Ground state of a quantum tree with five Dirichlet ends

The wires are AB, BC, CD, CE, DF, FG, FI, GH, GJ, IK, JL, BO, IO, JO of length 1; KM, DO, KO of length 2. On each, the Hamiltonian is −d²/dx². At an end marked O, ψ = 0. At the vertices A to M, ψ is continuous and its outgoing slopes add up to zero. Bound the lowest level λ₁.

Bounds are rounded outwards (lower ones down, upper ones up), and the tabulated energies are rounded up. Gaps come from the printed bounds.

The total length is 20, and cutting AB, CE, GH, JL or KM would isolate a part from O, so rearrangement onto an interval with one free end gives λ₁ ≥ π²/1600 ≥ 0.00616.

The torsion function w solves −w″ = 1. Its vertex values, named after the vertices, obey Σ(own − neighbour's)/ℓ = Σℓ/2, summed over a vertex's wires, of lengths ℓ:

2A − 2B = 1
−2A + 6B − 2C = 3
−2B + 6C − 2D − 2E = 3
−2C + 5D − 2F = 4
−2C + 2E = 1
−2D + 6F − 2G − 2I = 3
−2F + 6G − 2H − 2J = 3
−2G + 2H = 1
−2F + 6I − 2K = 3
−2G + 6J − 2L = 3
−2I + 4K − M = 5
−2J + 2L = 1
−K + M = 2

So (A, B, C, D, E, F, G, H, I, J, K, L, M) = (1321, 1164, 1700, 1608, 1857, 1692, 1756, 1913, 1241, 1192, 1560, 1349, 2188)/314.

wire | ℓ | w, with x from the first end | maximum | ∫w | ∫w²
AB | 1 | 1321/314 − x²/2 | 4.207 at A | 4.040 | 16.35
BC | 1 | 582/157 + 693x/314 − x²/2 | 5.414 at C | 4.644 | 21.81
CD | 1 | 850/157 + 65x/314 − x²/2 | 5.435 at x = 65/314 | 5.351 | 28.64
CE | 1 | 850/157 + x − x²/2 | 5.914 at E | 5.747 | 33.05
DF | 1 | 804/157 + 241x/314 − x²/2 | 5.416 at x = 241/314 | 5.338 | 28.50
FG | 1 | 846/157 + 221x/314 − x²/2 | 5.636 at x = 221/314 | 5.574 | 31.07
FI | 1 | 846/157 − 147x/157 − x²/2 | 5.389 at F | 4.754 | 22.77
GH | 1 | 878/157 + x − x²/2 | 6.092 at H | 5.926 | 35.14
GJ | 1 | 878/157 − 407x/314 − x²/2 | 5.592 at G | 4.778 | 23.10
IK | 1 | 1241/314 + 238x/157 − x²/2 | 4.968 at K | 4.544 | 20.73
JL | 1 | 596/157 + x − x²/2 | 4.296 at L | 4.130 | 17.08
KM | 2 | 780/157 + 2x − x²/2 | 6.968 at M | 12.603 | 80.13
BO | 1 | 582/157 − 1007x/314 − x²/2 | 3.707 at B | 1.937 | 4.90
DO | 2 | 804/157 − 245x/157 − x²/2 | 5.121 at D | 5.788 | 21.16
IO | 1 | 1241/314 − 542x/157 − x²/2 | 3.952 at I | 2.059 | 5.54
JO | 1 | 596/157 − 1035x/314 − x²/2 | 3.796 at J | 1.981 | 5.13
KO | 2 | 780/157 − 233x/157 − x²/2 | 4.968 at K | 5.635 | 20.03

For a positive function, the least value of −w″/w is a lower bound (Barta), so λ₁ ≥ 1/max w ≥ 0.1435. As a trial state, w gives λ₁ ≤ ∫w/∫w² ≈ 84.83/415.1, at most 0.2044.

A bound on λ₂ comes from the trace of the Green function. Between vertices it is the inverse R of the conductance matrix, and 314R has the lower triangle

A: 550
B: 236 236
C: 158 158 316
D: 80 80 160 240
E: 158 158 316 160 630
F: 42 42 84 126 84 231
G: 28 28 56 84 56 154 312
H: 28 28 56 84 56 154 312 626
I: 18 18 36 54 36 99 66 66 177
J: 14 14 28 42 28 77 156 156 33 235
K: 12 12 24 36 24 66 44 44 118 22 288
L: 14 14 28 42 28 77 156 156 33 235 22 549
M: 12 12 24 36 24 66 44 44 118 22 288 22 916

Setting ψ = 0 at all vertices lowers no level, and reduces Σ1/λₙ by T = Σℓ(Rᵤᵤ + Rᵤᵥ + Rᵥᵥ)/3 = (1022 + 710 + 716 + 1262 + 597 + 697 + 507 + 1250 + 703 + 583 + 1019 + 2984 + 236 + 480 + 177 + 235 + 576)/942 = 6877/471. It leaves the lowest levels π²/4 and π²/4. So 1/λ₁ ≤ T + 4/π², or λ₁ ≥ 0.06663, and 1/λ₂ ≤ T + 8/π² − 1/0.2044, or λ₂ ≥ 0.095. That fails to clear 0.2044.

Grounding one more vertex (ψ = 0 there) gives a lowest level of at most λ₂. The new torsion function peaks at 6.876 for A, 6.780 for B, 6.557 for C, 31/5 for D, 236/35 for E, 38/7 for F, 241/39 for G, 6.540 for H, 5.110 for I, 6.613 for J, 11/2 for K, 6.796 for L and 5.758 for M. With I grounded it has A = 449/118, B = 195/59, C = 272/59, D = 231/59, E = 603/118, F = 375/118, G = 243/59, H = 545/118, J = 361/118, K = 7/3, L = 210/59, M = 13/3 and peaks at E, so Barta gives λ₂ ≥ 0.195.

With more digits, the energy of w is 84.827/415.13 ≈ 0.20434, and its variance is 20/415.13 − 0.20434² ≈ 0.00642. Temple's inequality needs λ₂ above that energy, so 0.195 is of no use with w. Each further step solves −v″ = w and replaces w by v. The table gives its energy and variance, and Temple's bound both with λ₂ ≥ 0.195 and with λ₂ ≥ 0.285, which an exact count of levels proves.

step | upper | variance | lower, with 0.195 | with 0.285 | smaller gap/upper | time so far
1 | 0.2044 | 0.00642 | no bound | 0.1247 | 39% | <1 ms
2 | 0.2015 | 0.00012 | no bound | 0.2000 | 0.74% | 4 ms
3 | 0.20096 | 3.64×10⁻⁵ | no bound | 0.20052 | 0.22% | 6 ms
4 | 0.20075 | 1.8×10⁻⁵ | no bound | 0.20053 | 0.11% | 9 ms

With the bound on λ₂ at 1.42 times the last energy, this converges slowly. On a wire of length ℓ, a solution of energy k² is fixed by its end values, which allows an exact count. The number of levels below k² is Σ⌊kℓ/π⌋ plus the number of negative Gaussian pivots of the vertex matrix with diagonal Σ cot kℓ and off-diagonals −1/sin kℓ.

Here every kℓ is below π, so only the pivots count.

k | pivots, A to M | count
0.4478 | 2.08, 3.68, 4.80, 3.85, 0.649, 4.18, 4.97, 1.01, 4.29, 3.68, 2.32, 0.558, 0.00015 | 0
0.4479 | 2.08, 3.68, 4.80, 3.85, 0.649, 4.17, 4.97, 1.01, 4.29, 3.68, 2.32, 0.557, −0.00088 | 1

The count alone gives 0.200524 ≤ λ₁ ≤ 0.200615. The iteration's best lower bound is sharper, so in all 0.20053 ≤ λ₁ ≤ 0.200615.